The saturation field of a Heisenberg magnet on an infinite decorated chain of four sites per cell

Site i has spin sᵢ and spin vector Sᵢ (ħ = 1). H is the sum of h over all shifts of the site numbers by multiples of 4. When −BΣᵢ Sᵢᶻ is added, the fully polarized state is a ground state exactly when B ≥ B*. Enclose B* for
  (a) h = 2S₁·S₂ + S₁·S₄ + S₁·S₆ + 2S₂·S₃ + S₂·S₄ + S₂·S₆ + S₃·S₆, with spin 1/2 on sites 1 and 4; 1 on sites 2 and 3
  (b) h = 4S₁·S₂ + S₁·S₄ + 3S₁·S₆ + S₂·S₃ + 4S₂·S₄ + 3S₂·S₆ + 3S₃·S₆, with spin 3/2 on sites 1, 2 and 3; 1/2 on site 4
  (c) h = 3S₁·S₂ + S₁·S₄ + 2S₁·S₆ + 3S₂·S₃ + 3S₂·S₄ + 2S₂·S₆ + 3S₃·S₆, with spin 1 on sites 1, 2 and 3; 1/2 on site 4
  (d) h = S₁·S₂ + S₁·S₄ + S₁·S₆ + S₂·S₃ + S₂·S₄ + S₂·S₆ + S₃·S₆, with spin 1/2 on sites 1 and 4; 1 on sites 2 and 3

Bounds are rounded outwards (lower ones down, upper ones up). Percentages come from the rounded numbers as printed.

(a) Put nᵢ = sᵢ − Sᵢᶻ ≥ 0 and let J be the couplings. Counted from the polarized state, the energy is Σ Jnᵢnⱼ + Σ (B − Σⱼ Jsⱼ)nᵢ plus the transverse exchange. With |A|² = A†A, that exchange is the cross part of W/2, where
  W = (1/6)|4S₁⁺ + S₂⁺|² + (1/4)|S₂⁺ + 4S₃⁺|² + (1/6)|S₂⁺ + 4S₄⁺|² + (1/9)|3S₁⁺ + S₂⁺ + 3S₄⁺|² + (1/2)|2S₁⁺ + S₂⁺ + S₆⁺|² + (1/2)|S₂⁺ + 2S₃⁺ + S₆⁺|² + translates.
The rest of W is Σ κᵢSᵢ⁻Sᵢ⁺, and Sᵢ⁻Sᵢ⁺ = nᵢ(2sᵢ + 1 − nᵢ) ≤ 2sᵢnᵢ. Both W and Σ Jnᵢnⱼ are nonnegative and can be dropped. So no number of flips lowers the energy once B ≥ Σⱼ Jsⱼ + κᵢsᵢ at every site:
site | Σⱼ Jsⱼ | κᵢ | field
1 | 7/2 | 8/3 + 1 + 2 = 17/3 | 19/3
2 | 7 | 1/6 + 1/4 + 1/6 + 1/9 + 1/2 + 1/2 + 1/2 + 1/2 = 97/36 | 349/36
3 | 3 | 4 + 2 = 6 | 9
4 | 3/2 | 8/3 + 1 = 11/3 | 10/3
So B* ≤ 349/36.

One magnon, made by Σ uᵢSᵢ⁻, lowers the energy if B < Σ Jsᵢsⱼ(uᵢ − uⱼ)²/Σ sᵢuᵢ². With u = (−1, 6, −1, −1), changing sign from cell to cell,
  B* ≥ [(7/2)·7² + (3/2)·5² + 12²]/[2·1² + 6²] = 353/38 ≥ 9.2894.

Hence 9.2894 ≤ B* ≤ 9.6945, a gap of 4.4% of the lower bound.

(b) Now
  W = (1/6)|4S₁⁺ + S₂⁺|² + (11/12)|S₂⁺ + 4S₄⁺|² + (1/2)|4S₃⁺ + S₆⁺|² + (1/9)|3S₁⁺ + S₂⁺ + 3S₄⁺|² + 2|S₁⁺ + S₂⁺ + S₆⁺|² + (1/2)|2S₁⁺ + S₂⁺ + S₆⁺|² + (1/2)|S₂⁺ + 2S₃⁺ + S₆⁺|² + translates.
It is enough that B reach these fields:
site | Σⱼ Jsⱼ | κᵢ | field
1 | 11 | 8/3 + 1 + 2 + 2 = 23/3 | 45/2
2 | 55/2 | 1/6 + 11/12 + 1/2 + 1/9 + 2 + 2 + 1/2 + 1/2 + 1/2 + 1/2 = 277/36 | 937/24
3 | 6 | 8 + 2 = 10 | 21
4 | 15/2 | 44/3 + 1 = 47/3 | 46/3
So B* ≤ 937/24.

With u = (0, 8, 1, −2), changing sign from cell to cell,
  B* ≥ [(63/4)·8² + (3/4)·2² + (9/4)·7² + 3·10² + (27/4)·16² + (27/4)·9²]/[(3/2)·8² + (3/2)·1² + (1/2)·2²] = 7392/199 ≥ 37.1457.

Hence 37.1457 ≤ B* ≤ 39.0417, a gap of 5.1% of the lower bound.

(c) Now
  W = (1/6)|4S₁⁺ + S₂⁺|² + (2/3)|S₂⁺ + 4S₄⁺|² + (1/9)|3S₁⁺ + S₂⁺ + 3S₄⁺|² + (2/3)|3S₁⁺ + S₂⁺ + S₆⁺|² + |S₂⁺ + 2S₃⁺ + S₆⁺|² + (1/3)|S₂⁺ + 3S₃⁺ + S₆⁺|² + translates.
It is enough that B reach these fields:
site | Σⱼ Jsⱼ | κᵢ | field
1 | 11/2 | 8/3 + 1 + 6 = 29/3 | 91/6
2 | 33/2 | 1/6 + 2/3 + 1/9 + 2/3 + 2/3 + 1 + 1 + 1/3 + 1/3 = 89/18 | 193/9
3 | 6 | 4 + 3 = 7 | 13
4 | 4 | 32/3 + 1 = 35/3 | 59/6
So B* ≤ 193/9.

With u = (0, 5, 0, −1), changing sign from cell to cell,
  B* ≥ [11·5² + (1/2)·1² + (3/2)·6² + 2·10²]/[5² + (1/2)·1²] = 353/17 ≥ 20.7647.

Hence 20.7647 ≤ B* ≤ 21.4445, a gap of 3.3% of the lower bound.

(d) Now
  W = |S₁⁺ + S₄⁺|² + (1/4)|S₂⁺ + 4S₄⁺|² + (1/2)|2S₁⁺ + S₂⁺ + S₆⁺|² + (1/2)|S₂⁺ + 2S₃⁺ + S₆⁺|² + translates.
It is enough that B reach these fields:
site | Σⱼ Jsⱼ | κᵢ | field
1 | 5/2 | 1 + 2 = 3 | 4
2 | 11/2 | 1/4 + 1/2 + 1/2 + 1/2 + 1/2 = 9/4 | 31/4
3 | 2 | 2 | 4
4 | 3/2 | 1 + 4 = 5 | 4
So B* ≤ 31/4.

With u = (0, 5, 0, −1), changing sign from cell to cell,
  B* ≥ [3·5² + (1/4)·1² + (1/2)·6² + 10²]/[5² + (1/2)·1²] = 773/102 ≥ 7.5784.

Hence 7.5784 ≤ B* ≤ 7.75, a gap of 2.3% of the lower bound.